Proving the ground-state spin of a linear bridge between formally t₂g³ and t₂g⁵ ions as the hopping varies

The cluster has eight orbitals and 12 electrons, with model parameters in eV:
- ion A: orbitals xz, yz and xy at ε = −5; U = 3, J = 0.5
- ligand L: orbitals x and y at ε = −6; U = 3, J = 0.6
- ion B: orbitals xz, yz and xy at ε = −8, with xz raised by 0.5; U = 3, J = 0.5
Each atom has Σ εᵢnᵢ + U Σ nᵢ↑nᵢ↓, plus Kanamori's (U − 5J/2)nᵢnⱼ − 2J Sᵢ·Sⱼ + J(c†ᵢ↑c†ᵢ↓cⱼ↓cⱼ↑ + h.c.) for each pair of its orbitals. The hopping −t Σσ (c†ᵢσ cⱼσ + h.c.) has t = 0.7 for A(xz)–L(x), A(yz)–L(y), B(xz)–L(x) and B(yz)–L(y).

Let H(λ) be this Hamiltonian with every hopping multiplied by λ. E(S) is the finite model's lowest energy with 12 electrons and total spin S. Which spin is lowest at each point of 1.6 ≤ λ ≤ 2.4?

Lower bounds are rounded down, intervals where the spin is proved are rounded inwards, and those that contain a crossing outwards. Percentages come from the printed intervals.

Values on a grid prove nothing in between, but each E is a minimum of functions linear in λ, and so is concave. It therefore lies above the chord through any two lower bounds, between their points, and below the straight line ⟨H(λ)⟩ of any one trial state, whose slope is that state's hopping energy per unit λ. The lower bounds below come from verified Cholesky factorizations (the numbers of multiplets are 336 for S = 0 and 378 for S = 1; 0.2 s in all), and the lines from the lowest state at each point, rounded upwards.

λ | E(0) ≥ | line above E(0) | E(1) ≥ | line above E(1) | other spins ≥
1.6 | −43.2356 | −39.0979 − 2.5859λ | −43.5635 | −40.6999 − 1.7896λ | −43.3777
2 | −44.3231 | −38.644 − 2.8394λ | −44.3385 | −40.1926 − 2.0729λ | −43.9841
2.02 | −44.3800 | −38.6222 − 2.8503λ | −44.3801 | −40.1681 − 2.0851λ | −44.0158
2.4 | −45.4986 | −38.2289 − 3.029λ | −45.2120 | −39.7336 − 2.2826λ | −44.6376

The lines above E(1) from λ = 1.6 and 2 meet at λ ≈ 1.79068, at a height of −43.9045. The nearest rival chord, under E(0), is at −43.7540 there and clears both ends too, so S = 1 on that whole interval. Between λ = 2.4 and 2.02, the chord under E(1) minus the line −38.2289 − 3.029λ above E(0) goes from 0.2865 to −0.03262, which gives S = 0 from 2.4 down to 2.059. The points were chosen one at a time, each near the middle of a long stretch that was still open. Using every interval's chords and the lines from its two ends, they decide this much:

point added | proved | share of the range left open
1.6 and 2.4 | S = 1 on (1.6, 1.915); S = 0 on (2.105, 2.4) | 24%
2 | S = 1 on (1.6, 2.017); S = 0 on (2.024, 2.4) | 0.88%
2.02 | S = 1 on (1.6, 2.02); S = 0 on (2.0205, 2.4) | 0.063%

The triplet and the singlet cross somewhere in 2.0200 ≤ λ ≤ 2.0205. At λ = 2.02 their lines' slopes are −2.0851 and −2.8503, so raising λ favours the singlet.